Saturation field of competing exchange on the bilayer Cairo pentagonal lattice, J = (−1, 1, 1, 0.8)

Spins 1/2 sit on the infinite bilayer Cairo pentagonal lattice. Its 2D cell has twelve sites (A1 to A4, B1 to B8), and B7(0,−1) is B7 shifted by (0,−1) cells. Each cell's 26 bonds form four symmetry classes:
class 1, J₁ = −1: A1–B1, A1–B2, A1–B3, A1–B7(0,−1), A2–B4, A2–B5(0,1), A2–B6, A2–B8(1,0), A3–B1(1,0), A3–B2, A3–B3(1,1), A3–B7, A4–B4, A4–B5(−1,0), A4–B6(0,−1), A4–B8 (in a layer, making separate nets)
class 2, J₂ = 1: B1–B7, B2–B3(1,0), B4–B5, B6–B8 (in a layer, making dimers)
class 3, J₃ = 1: A1–A4, A2–A3 (rungs, making dimers)
class 4, J₄ = 0.8: B1–B8, B2–B4, B3–B5(−1,0), B6–B7 (rungs, making dimers)
H = Σ J Sᵢ·Sⱼ − h Σ Sᶻᵢ counts each bond once, with ħ = 1. Bound h*, the least h at which the fully polarized state is a ground state.

Bounds are rounded outwards (lower ones down, upper ones up). Gaps and percentages come from the printed bounds.

Let p₁, p₂, p₃, p₄ average the singlet projector Π = 1/4 − S·S by class, and n average ν = 1/2 − Sᶻ. A cell's energy exceeds the polarized state's by 16p₁ − 4p₂ − 2p₃ − 3.2 p₄ + 12hn. Since 0 ≤ Πᵢⱼ ≤ νᵢ + νⱼ, and the antiferromagnetic couplings sum to 1 at A1 and 1.8 at B1, h* ≤ 1.8.

Give a magnon, or one flipped spin, the amplitudes u = 3, −3, 3, −3, 0, 7, 7, −7, 7, 0, 0, 0 on A1, A2, A3, A4, B1, B2, B3, B4, B5, B6, B7, B8, changing sign with each step along the first or second axis. A bond's Π is then (Δu)²/2, and by class Σ(Δu)² is 8 × 3² + 8 × 4² = 200, 2 × 14² = 392, 2 × 6² = 72 and 2 × 14² = 392. So h* ≥ (−200 + 392 + 72 + 0.8 × 392)/(2 × 232) = 361/290 > 1.244.

Each of these optimized states lies below the polarized one for h under its entry, by interval arithmetic.
state | h* ≥
one magnon, with Bloch phases (180°, 180°) per cell | 1.245
24 unentangled spins, repeated by (1,1) (1,−1), with n = 0.05 | 1.162
two 12-site clusters, repeated by (1,1) (1,−1), with n = 0.11 | 1.173
two 12-site clusters joined by four 4-site and two 3-site gates, repeated by (1,1) (1,−1), with n = 0.12 | 1.177
A search for compact bound states of two, three or four magnons found none that beats one magnon.

Spread the coefficients of 16p₁ − 4p₂ − 2p₃ − 3.2 p₄ + 12hn over a cluster to make an operator W, perhaps with added terms whose weights cancel over equivalent places. If W ≥ 0, then summing its symmetry copies shows that no state lies below the polarized one, so h* ≤ h. Here are five of 38 clusters tried with tuned weights, each the best trade-off of bound and simplicity in its size range, except IV, picked as a weaker contrast:
I, a square with two of its ten neighbours: A1, A4, B4, B2, B5, B3(1,0)
II, a pentagon with four of its twelve neighbours: A1, B1, B7, A3, B2, B6, B8, A2, A4
III, a class-4 bond with its six neighbours and four further sites: B1, B8, B6, B7, A1, A4, A2(−1,0), A3(−1,0), B3, B2(−1,0), B4(−1,0), B5(−1,0)
IV, a square with its eight neighbours: B1, B7, B6, B8, A1, A2, A3, A4, A1(0,1), A2(−1,0), A3(−1,0), A4(0,1)
V, a class-2 bond with its six neighbours and six further sites: B1, B7, B6, B8, A1, A3, A1(0,1), A3(−1,0), B2, B3(0,1), A2, A4, A2(−1,0), A4(0,1)
The table has the best h at which a search by Newton's method certified each, to 0.001, with the number of free weights in brackets.
cluster | sites | equal weights | tuned weights | added pair terms | added three-site terms | gap relative to 1.245 | seconds
I | 6 | 1.618 | 1.577 (2) | 1.577 (4) | 1.577 (8) | 27% | 0.7
II | 9 | 1.831 | 1.313 (6) | 1.304 (22) | 1.302 (82) | 4.6% | 7
III | 12 | 1.513 | 1.308 (6) | 1.286 (22) | not run | 3.3% | 8
IV | 12 | 1.577 | none free | 1.283 (4) | not run | 3.1% | 4
V | 14 | 2.144 | 1.306 (6) | 1.281 (30) | not run | 2.9% | 29

At h = 1.31, number the sites of III from 1 to 12 and share out these weights evenly:
Π, class 1, total 16: 7.99 over 1–5, 1–8, 2–6, 2–7; 8.01 over 5–9, 6–12, 7–11, 8–10
Π, class 2, total −4: −0.19 over 1–4, 2–3; −3.81 over 9–10, 11–12
Π, class 3, total −2: −2 over 5–6, 7–8
Π, class 4, total −3.2: −0.47 over 1–2; 0.02 over 3–4; −2.75 over 9–12, 10–11
ν, A sites, total 5.24: 5.24 over 5, 6, 7, 8
ν, B sites, total 10.48: −0.61 over 1, 2; 0.11 over 3, 4; 10.98 over 9, 10, 11, 12
With 1 to 6 flipped spins, W's lowest levels are 0.0052, 0.00057, 0.016, 0.11, 0.53, 1.0, and no other sector of flipped spins goes below the least of them. Interval Cholesky factorization proves W ≥ 0.00056 outside the polarized state, where it vanishes, so h* ≤ 1.31. The table's 1.308 comes from a separate certificate at that h, with the weights tuned to seven decimals.

The best upper bound is the table's entry for V with added pair terms, whose certificate isn't printed. So 1.245 ≤ h* ≤ 1.281. Cluster V closes 94% of the distance from 1.8 to 1.245. No state tried beats the single magnon's 1.245, but the bounds leave room for one.